Size consistency of a 2-RDM bound: one C–O π bond and one lone pair of malonaldehyde enol with its O1–C2–C3–C4 dihedral at 60°, far from a copy

A. Malonaldehyde enol (C₃H₄O₂, SMILES O=C/C=C\O, with its heavy atoms numbered from the left), turned about its C2–C3 bond so that the dihedral O1–C2–C3–C4 is 60° (from 180°). Bond lengths in Å: O1–C2 1.21. We keep 4 electrons in 3 atom-centred combinations of RHF/6-31G orbitals, and freeze the other 34. They are 1 = sp(O1), 2 = p(O1), 3 = p(C2).

B is a copy of A, with orbitals 4, 5 and 6.

H = Σ h_pq E_pq + ½ Σ (pq|rs)(E_pq E_rs − δ_qr E_ps), where E_pq = a_p†a_q + b_p†b_q, and a and b annihilate up and down electrons. Our bounds are for this finite model, defined by these rounded integrals, with h_pq = h_qp, (pq|rs) = (qp|rs) = (rs|pq) and all others zero. All energies are in millihartree.
h11 = −2816, h22 = −2415, h33 = −1366, h44 = −2816, h55 = −2415, h66 = −1366, h12 = 2, h13 = 1, h23 = −142, h45 = 2, h46 = 1, h56 = −142
(11|11) = 880, (11|22) = 744, (11|33) = 320, (22|22) = 804, (22|33) = 366, (33|33) = 628, (44|44) = 880, (44|55) = 744, (44|66) = 320, (55|55) = 804, (55|66) = 366, (66|66) = 628
(12|12) = 116, (13|13) = 3, (23|23) = 5, (45|45) = 116, (46|46) = 3, (56|56) = 5
(11|12) = −1, (11|23) = −22, (22|12) = −3, (22|23) = −16, (33|23) = −9, (44|45) = −1, (44|56) = −22, (55|45) = −3, (55|56) = −16, (66|56) = −9
(12|13) = −10, (45|46) = −10

A and B are so far apart that they don't interact, but we treat them as one system, with one electron removed, so N = 7. Does the error of a lower bound add over the two, and how cheaply can we bound the energy E of the lowest doublet to within 0.7, using no density matrix that covers a whole molecule? The variational 2-RDM (two-electron reduced density matrix) lower bound, or bootstrap, is a semidefinite program. Its unknowns are the one- and two-body moments (expectation values), and it minimizes ⟨H⟩ under conditions that the true state meets. The moments that it finds, the minimizer, need not be those of any state. They can be taken real, and averaged over spin rotations, the changes of orbitals' signs that leave H unchanged and a common phase of A's orbitals. For an open shell, averaging over rotations makes the program smaller but the bound weaker. We start with the sum rules ⟨N⟩ = 7, ⟨E_pq N⟩ = 7⟨E_pq⟩ and ⟨S²⟩ = ¾, and with ⟨O†O⟩ ≥ 0 for every O that removes two electrons (the P condition), adds two (Q) or moves one (G). At each step we try further conditions, going on to larger ones, up to a limit, if none gains much. We shortlist them by their results, and from that list keep the cheapest that meets the target, or else the cheapest that gains at least three quarters as much as the best.

For orbital 1, say, α1 = a1†a1, β1 = b1†b1, α1′ = 1 − α1, n1 = E11, m1 = 2 − n1, q1 = n1 − 1, S1 is its spin, and z1 and s1 project on zero and single occupation. A configuration lists the number of electrons in each orbital. The upper bound comes from a trial state, here an equal mixture of the two degenerate lowest doublet eigenvectors, at −12299.76. Its main configurations, with their weights rounded down, are 211210 26.0%, 210211 26.0%, 220210 12.5%, 210220 12.5%, 211201 5.5%, 201211 5.5%. Numbers are computed in floating point unless they are called proved. Proved bounds are rounded outwards. Unproved energies and gains can be off by 1 in their last digit, as we round them so that they add up. Working uses the printed numbers, an expectation value given without working uses the unrounded moments, and a 0 may be a small number rounded.

The best way to share the electrons is A with 3 electrons and spin ½, at −5876.55, and B with 4 electrons and spin 0, at −6423.21, or the reverse. On each alone, P, Q and G leave gaps of 0.04 and 0.00, which add up to 0.04. H has no terms that link A and B, so equally good minimizers can differ in the moments that do, and a difference or violation there may cost no energy.

Step 1. P, Q and G give −12343.97, which leaves a gap of 44.21. We show a few of the moments, rounded, in units of 10⁻³. We mostly pick ones that differ a lot from the trial state's, or that a test below depends on.
moment | meaning | trial state | minimizer
s3 | p(C2) of A singly occupied | 405 | 500
s6 | p(C2) of B singly occupied | 405 | 500
m1q2 | holes in sp(O1) of A times excess electrons in p(O1) of A | 3 | 39
m1q3 | holes in sp(O1) of A times excess electrons in p(C2) of A | 1 | 38
m4q5 | holes in sp(O1) of B times excess electrons in p(O1) of B | 3 | 39
m4q6 | holes in sp(O1) of B times excess electrons in p(C2) of B | 1 | 38
E21² | a pair from sp(O1) of A to p(O1) of A | −26 | −80
Against the trial state, the minimizer changes the terms of H that move no electrons by −38.0. Among the others, it saves most on moving a pair from sp(O1) of A to p(O1) of A (−6.3), then a pair from sp(O1) of B to p(O1) of B (−6.3).

From the trial state to the minimizer, A's mean number of electrons goes 3.5000 → 3.5000, its variance 0.2500 → 0.0797 and its squared spin 0.3750 → 0.3887. A's energy changes by −22.107, and B's by −22.107.

At each step we separately build a bound on each molecule's own energy, and may reserve a numbered test for one of them, even if other kinds of test promise more. To find the other numbered tests, we scan thousands of simple inequalities at the minimizer, and pick a few that it breaks, favouring short ones with a large estimated gain.

(1) X = m1 − q2 − q3, or 4 less the electrons in molecule A, takes integer values, so X² ≥ X.
⟨X⟩ = ⟨m1 − q2 − q3⟩ = 39 − 8 − (−469) = 500
⟨X²⟩ = ⟨2 + m1 + 2 z1 − s2 − s3 − 2 m1q2 − 2 m1q3 + 2 q2q3⟩ = 2000 + 39 + 2(13) − 744 − 500 − 2(39) − 2(38) + 2(−169) = 329
⟨½X(X − 1)⟩ = ½(329) − ½(500) = −85.5, which is impossible. The trial state gives 0.

(2) An odd number of electrons in p(O1) of B and p(C2) of B leaves a net spin. With Y = 2 m4 − q5 − q6 − 1 and T = S5 + S6, Y + 2Tz is odd, so its square is at least 1, and averaging over rotations gives 3Y² + 4T² ≥ 3.
⟨Y²⟩ = ⟨3 + 2 q5 + 2 q6 + 8 z4 − s5 − s6 − 4 m4q5 − 4 m4q6 + 2 q5q6⟩ = 3000 + 2(8) + 2(−469) + 8(13) − 744 − 500 − 4(39) − 4(38) + 2(−169) = 292
⟨T²⟩ = ⟨¾ s5 + ¾ s6 + 2 S5·S6⟩ = ¾(744) + ¾(500) + 2(−278) = 377
⟨3Y² + 4T² − 3⟩ = 3(292) + 4(377) − 3000 = −616, which is impossible. The trial state gives 13.6.

(3) Let F be the part of H on molecule A.
Diagonalizing it for each number of electrons and spin that can occur there, and rounding down to eighths, shows that F is at least: (0, 0) 0, (1, ½) −2816.125, (2, 0) −4770.5, (2, 1) −4633.875, (3, ½) −5876.625, (3, 3/2) −5291, (4, 0) −6423.25, (4, 1) −6163.125, (5, ½) −6179.625, (6, 0) −5410.
With X = n1 + n2 + n3 − 3, it follows that F ≥ L = −5876.625 − 547 X. This is a subsystem constraint.
As plain numbers, the minimizer has ⟨F⟩ = −6171.99 and ⟨X⟩ = 0.5, so ⟨F − L⟩ = −6171.99 + 5876.625 + 547(0.5) = −21.865, which is impossible. The trial state gives 0.24.

Erdahl's T1 condition is ⟨O†O + OO†⟩ ≥ 0 for any sum O of products of three annihilators. The three-body terms cancel. T2 is like T1, but for products of a creator followed by two annihilators. Braces limit O to some orbitals. Three sets in braces give the orbitals for each of O's three factors. Doublet or quartet limits O to that spin. We can ask that a few orbitals have a positive reduced density matrix, with only the electron numbers and spins that the other orbitals can complete. Its higher moments are new unknowns, shared with any other condition on those orbitals.
A condition's cost is its number of Lagrange multipliers: one for an equation or inequality, and r(r + 1)/2 for each spin block with r rows, which makes 2034 for P, Q and G. Its least eigenvalue is that of its matrix at the current minimizer, in the moments' units, with a row for each distinct product of operators. Its gain is the rise in the bound when we add it and solve again. A density matrix has a row for each allowed state. Higher moments are chosen to make the least eigenvalue as large as possible, even where kept conditions share them.
We usually include T1 or T2 on one whole molecule, drawn at random. To search for good orbitals for another condition, we estimate the gains of many choices, solve with up to three of the most promising, and list the best. Other candidates may just take the orbitals of a numbered test. In all we solve with 13 conditions, and list 7.
condition | cost | least eigenvalue | gain
(3) alone | 1 | – | 21.63
(1) alone | 1 | – | 42.38
T1 on {2}{3}{1,2,3} | 11 | −22 | 19.53
T1 on {4,5,6} | 37 | −28 | 30.92
(2) for every choice of orbitals | 60 | – | 12.99
density matrix of {1,5,6} | 104 | −2.0 | 10.30
quartet T2 on {2,3,5,6} | 300 | −4.4 | 0.23
We keep (1) alone, and the gap falls to 1.83.

Step 2. The unit is now 10⁻⁴.
moment | meaning | trial state | minimizer
s3 | p(C2) of A singly occupied | 4050 | 4162
q2q3 | excess electrons in p(O1) of A times excess electrons in p(C2) of A | −1828 | −1773
S3·S5 | spin correlation of p(C2) of A and p(O1) of B | 0 | −53
E21² | a pair from sp(O1) of A to p(O1) of A | −258 | −318
E32n3 | an electron from p(O1) of A to p(C2) of A, times electrons in p(C2) of A | 1393 | 1333

A's mean number of electrons goes 3.5000 → 3.5000, its variance 0.2500 → 0.2500 and its squared spin 0.3750 → 0.3863. A's energy changes by −0.916, and B's by −0.916.

(4) An odd number of electrons in sp(O1) of A and sp(O1) of B leaves a net spin. With Y = m1 − 2 q2 − 2 q3 + m4 − 1 and T = S1 + S4, Y + 2Tz is odd, so 3Y² + 4T² ≥ 3.
⟨Y²⟩ = ⟨9 − m1 + 4 q2 + 4 q3 − m4 + 2 z1 − 4 s2 − 4 s3 + 2 z4 − 4 m1q2 − 4 m1q3 + 2 m1m4 + 8 q2q3 − 4 q2m4 − 4 q3m4⟩ = 90000 − 43 + 4(319) + 4(−5276) − 43 + 2(21) − 4(7303) − 4(4162) + 2(21) − 4(38) − 4(0) + 2(17) + 8(−1773) − 4(16) − 4(6) = 9920
⟨T²⟩ = ⟨¾ s1 + ¾ s4 + 2 S1·S4⟩ = ¾(0) + ¾(0) + 2(0) = 0
⟨3Y² + 4T² − 3⟩ = 3(9920) + 4(0) − 30000 = −240, which is impossible. The trial state gives 138. Mixing in 240/378 ≈ 63% of the trial state would repair it, so alone it can close at most that much of the gap.

(5) This tests the amplitude for moving an electron from p(O1) of A to p(C2) of A with the T1 operators u = a2b2a3, v = a2a3b3 and w = a1b1a2, writing (u,v) for ⟨u†v + vu†⟩.
(u,u) = ⟨α2β2α3 + α2′β2′α3′⟩ = ⟨½ − ½ s2 + ½ q2q3⟩ = 5000 − ½(7303) + ½(−1773) = 462
(v,v) = ⟨α2α3β3 + α2′α3′β3′⟩ = ⟨½ − ½ s3 + ½ q2q3⟩ = 5000 − ½(4162) + ½(−1773) = 2032.5
(w,w) = ⟨α1β1α2 + α1′β1′α2′⟩ = ⟨½ − ½ m1 + ½ q2 + z1 − ½ m1q2⟩ = 5000 − ½(43) + ½(319) + 21 − ½(38) = 5140
(u,v) = ⟨b3†b2 − b3†b2α2 − b3†b2α3⟩ = ⟨−½ E32n3 + ½ E32m2⟩ = −½(1333) + ½(3315) = 991
(u,w) = ⟨−a3†b2†b1a1⟩ = ⟨−½ E21E31⟩ = −½(424) = −212
(v,w) = ⟨a3†b3†b1a1⟩ = ⟨½ E31²⟩ = ½(−122) = −61
For O = 19u − 9v + w, (O,O) = 361(462) + 81(2032.5) + 5140 − 342(991) + 38(−212) − 18(−61) = −9325.5, which is impossible. The trial state gives 3147.

(6) Let F be the part of H on molecule A.
Diagonalizing it for each number of electrons and spin that can occur there shows that F is at least: (0, 0) 0, (1, ½) −2816.125, (2, 0) −4770.5, (2, 1) −4633.875, (3, ½) −5876.625, (3, 3/2) −5291, (4, 0) −6423.25, (4, 1) −6163.125, (5, ½) −6179.625, (6, 0) −5410.
With X = n1 + n2 + n3 − 4 and T = S1 + S2 + S3, it follows that F ≥ L = −6424.125 − 152 X + 298 X² + 130 T².
As plain numbers, the minimizer has ⟨F⟩ = −6150.8, ⟨X⟩ = −0.5, ⟨X²⟩ = 0.5 and ⟨T²⟩ = 0.3863, so ⟨F − L⟩ = −6150.8 + 6424.125 + 152(−0.5) − 298(0.5) − 130(0.3863) ≈ −1.89, which is impossible. The trial state gives 0.49. So alone it can close at most 1.89/2.38 ≈ 79% of the gap.

A triangle inequality says that the probabilities of an occupation pattern on three spin orbitals and of its opposite have a nonnegative sum.
We solve with 17 conditions, and list 11.
condition | cost | least eigenvalue | gain
(4) alone | 1 | – | 0.03
(6) alone | 1 | – | 0.30
(5) with any coefficients | 6 | −22 | 0.21
T1 on {4,5,6} | 37 | −29 | 0.83
T1 on {1,2,3} | 37 | −29 | 0.83
quartet T2 on {3,4,5} | 45 | −0.04 | 0.00
density matrix of {2,5,6} | 104 | −3.0 | 0.48
(5) for every choice of orbitals | 120 | – | 0.47
T1 on {1,4,5,6} | 220 | −29 | 0.83
density matrices of {1,5,6}, {2,5,6} and {3,5,6} | 312 | −3.0 | 0.48
all triangle inequalities | 440 | 0.04 | 0.00
We keep T1 on {4,5,6}, and the gap falls to 1.00.

Step 3.
moment | meaning | trial state | minimizer
q2 | excess electrons in p(O1) of A | 360 | −318
s2 | p(O1) of A singly occupied | 7283 | 7590
S2·S3 | spin correlation of p(O1) of A and p(C2) of A | −2375 | −1644
E65 | an electron from p(O1) of B to p(C2) of B | 6395 | 7191
E32n3 | an electron from p(O1) of A to p(C2) of A, times electrons in p(C2) of A | 1393 | 906

A's mean number of electrons goes 3.5000 → 3.3474, its variance 0.2500 → 0.2267 and its squared spin 0.3750 → 0.5008. A's energy changes by +82.4495, and B's by −83.4447.

(7) This tests the amplitude for moving an electron from p(O1) of A to p(C2) of A with the T1 operators u = a2b2a3 and v = a2a3b3.
(u,u) = ⟨α2β2α3 + α2′β2′α3′⟩ = ⟨½ − ½ s2 + ½ q2q3⟩ = 5000 − ½(7590) + ½(−1217) = 596.5
(v,v) = ⟨α2α3β3 + α2′α3′β3′⟩ = ⟨½ − ½ s3 + ½ q2q3⟩ = 5000 − ½(3471) + ½(−1217) = 2656
(u,v) = ⟨b3†b2 − b3†b2α2 − b3†b2α3⟩ = ⟨−½ E32n3 + ½ E32m2⟩ = −½(906) + ½(3472) = 1283
For O = 2u − v, (O,O) = 4(596.5) + 2656 − 4(1283) = −90, which is impossible. The trial state gives 50. So alone it can close at most 90/140 ≈ 64% of the gap.

We solve with 12 conditions, and list 6.
condition | cost | least eigenvalue | gain
(7) alone | 1 | – | 0.12
(7) for every choice of orbitals | 30 | – | 0.12
T1 on {1,2,3} | 37 | −32 | 0.95
density matrix of {2,3,6} | 104 | −3.1 | 0.38
quartet T2 on {2,3,5,6} | 300 | −13 | 0.00
density matrices of {2,3,4}, {2,3,5} and {2,3,6} | 312 | −3.1 | 0.38
We keep T1 on {1,2,3}, and the gap falls to 0.05.

In place of our additions, the density matrices of {1,2,3} and {4,5,6} would treat each molecule exactly, cost 208 and leave 0.00. Since H conserves A's number of electrons, we could also fix it with further sum rules, and take the least of the bounds for all possible numbers. For those nearest the trial state's, P, Q and G alone then give −10949.95 for 2, −12299.80 for 3, −12299.80 for 4 and −10949.95 for 5.

T2′ extends T2 by letting each of its two squares add its own single annihilators, on any of the same orbitals, to O.
Our three additions cost 75, and meet the target. Leaving out each addition in turn would lose 0.12, 0.95 and 0.95. So (1), the costliest that the target can spare, could now be dropped, which would save 1 and leave a gap of 0.17. For comparison, P, Q and G would leave 0.17 with all of T1 at a cost of 2695, or 34.12 with all of T2′ at a cost of 30201.

For the member of the multiplet with Sz = S, which S₊ annihilates, instead of the average over rotations, P, Q and G alone would cost 5772 and leave an energy gap of 17.34.

For the conditions that we kept, the Lagrange multipliers write H as a constant plus terms with nonnegative expectation values (a sum-of-squares certificate, too long to print). Rounding them and the trial state, checking in exact arithmetic and rounding the result outwards proves −12299.82 ≤ E ≤ −12299.76.
Evaluating the certificate in the trial state shows where the remaining gap is, rounded so as to add up: 0.02 in P, 0.02 in Q and 0.01 in G. The other conditions have under 0.01 each.